Local-energy lower bounds in the singlet M = 0⁺ sector of charges −1, −1, +5 with masses 1, 1, 8 in a plane

Particles 1, 2 and 3 have charges −1, −1, +5 and masses 1, 1, 8, and move in a continuous plane, with 1/r potentials. The first two are identical, with spin ½. With ħ = 1,
H = p₁²/2 + p₂²/2 + p₃²/16 − 5/r₁ − 5/r₂ + 1/r₁₂,
where r₁ and r₂ are measured from particle 3 and p₃ = −p₁ − p₂.
The singlet M = 0⁺ sector has angular momentum 0, even parity under reflection and symmetry in the positions of 1 and 2. Its continuum starts at E∞ = −400/9, the 1s energy of the pair (1, 3), whose reduced mass is 8/9. Bound the bottom E₁ of its spectrum from below without knowing any higher level, with gaps relative to the binding energy B = E∞ − E₁.

Bounds and the final range are rounded outwards (lower ends down, upper ends up). Gaps come from the printed numbers.

Barta's inequality. Take φ = exp(−S), which needn't be normalizable. Writing ψ = φf gives ⟨H⟩ = ∫ |φ|² Σᵢ|∇ᵢf|²/(2mᵢ) + ⟨Hφ/φ⟩, so E₁ is at least the infimum of the local energy Hφ/φ = V + Σᵢ(ΔᵢS − |∇ᵢS|²)/(2mᵢ). The poles of the potential V cancel if S's slope in each distance is exactly that pair's reduced mass times its attraction, divided by ½ (in a plane), here (8/9) × 5/0.5 and −0.5 × 1/0.5. That gives S₀ = (80/9)r₁ + (80/9)r₂ − r₁₂ and, with θᵢ the angle at particle i,
Hφ/φ = −809/9 + (80/9) cos θ₁ + (80/9) cos θ₂ − (800/81) cos θ₃.
This is least on a straight line, since a stationary triangle would need all three cosines' coefficients to share a strict sign. With particle 1, 2 or 3 in the middle it is −8081/81, −8081/81 or −5041/81, so E₁ ≥ −8081/81. Dropping the repulsion and p₃² gives −100, which is worse. From above, 145 Hylleraas terms give E₁ ≤ −78.9418, which sets the scale B ≈ 34.50.

Cubic corrections. Take S = S₀ + P/(ℓ² + r₁² + r₂²) with ℓ = 0.3, where the cubic P leaves those slopes unchanged wherever two particles meet. Hφ/φ is concave in P, so the best P solves a convex problem. Its terms were dropped one at a time, always the one least missed on a sample of triangles. The table admits them in the reverse order, and gives the best bound so far:
term added | E₁ ≥ | gap/B
r₁₂² | −8081/81 | 0.60
(r₁³ + r₂³) | −88.72 | 0.28
(r₁ + r₂)(r₁r₂ − r₁₂²) | −87.4 | 0.25
r₁₂³ | −87.35 | 0.24
[r₁r₂(r₁ + r₂ − r₁₂) + r₁₂(r₁² + r₂²)/2] | −86.19 | 0.21
(r₁² + r₂²) | −86.13 | 0.21
With all the terms, ℓ = 0.02 gives −91.9, ℓ = 0.06 gives −88.93, ℓ = 0.1 gives −87.6 and ℓ = 0.7 gives −87.47.

Certificates. Clearing denominators turns Hφ/φ − E into a polynomial of degree 11, and its Bernstein coefficients are checked to be nonnegative on boxes of size and shape that cover all triangles, however large. With P's coefficients rounded, which can cost a little,
P = 0.43r₁₂² − 1.9(r₁³ + r₂³) proves E₁ ≥ −88.86;
P = 0.38r₁₂² − 1.9(r₁³ + r₂³) − 0.63r₁₂³ − 0.84(r₁ + r₂)(r₁r₂ − r₁₂²) + 1.2[r₁r₂(r₁ + r₂ − r₁₂) + r₁₂(r₁² + r₂²)/2] proves E₁ ≥ −86.29. On a few triangles, the local energy of S₀ compares as follows with that for the last P, whose three parts use the unrounded slopes:
r₁, r₂, r₁₂ | Hφ/φ for S₀ | S's three slopes | V | terms linear in S | quadratic term | Hφ/φ
0.1, 0.2, 0.1 | −99.8 | 8.75, 7.71, −0.189 | −65.00 | 69.34 | −85.18 | −80.84
0.1, 0.5, 0.4 | −99.8 | 9.07, 6.59, 0.431 | −57.50 | 59.93 | −77.26 | −74.83
0.2, 0.3, 0.4 | −73.5 | 8.30, 7.22, 0.562 | −39.2 | 31.3 | −73.3 | −81.2
0.3, 0.4, 0.5 | −77.4 | 8.12, 7.19, 0.475 | −27.2 | 20.8 | −71.4 | −77.8
0.4, 0.5, 0.1 | −99.8 | 8.43, 7.61, −0.571 | −12.5 | 15.0 | −81.4 | −78.9
0.6, 0.8, 1 | −77.4 | 8.28, 7.23, 0.143 | −13.6 | 9.9 | −69.5 | −73.2

What holds the cubic bound down at ℓ = 0.3. The dual optimum (uncertified) is a distribution over the triangles where Hφ/φ is least, here with r₁ ≤ r₂. Each row merges nearby triangles and shows the heaviest:
weight | r₁, r₂, r₁₂
42% | 0.155, 0.155, 0.270
28% | ≈ 0, 0.116, 0.116 (flat)
16% | 0.0609, 0.0744, 0.0135 (flat)
14% | infinitely large, as 0.23 : 1.00 : 0.77 (flat)
< 1% | all others

Higher degrees. Take S = S₀ + P/(ℓ² + r₁² + r₂²)ⁿ, with P of degree 2n + 1 and ℓ from a coarse scan:
n | coefficients | ℓ | E₁ ≥ | gap/B | seconds
1 | 6 | 0.3 | −86.13 | 0.21 | 1
2 | 23 | 0.2 | −80.39 | 0.042 | 2
3 | 55 | 0.1 | −79.292 | 0.010 | 10
4 | 106 | 0.08 | −79.0405 | 0.0029 | 60
So −79.0405 ≤ E₁ ≤ −78.9418. The binding energy lies between 34.4973 and 34.5961.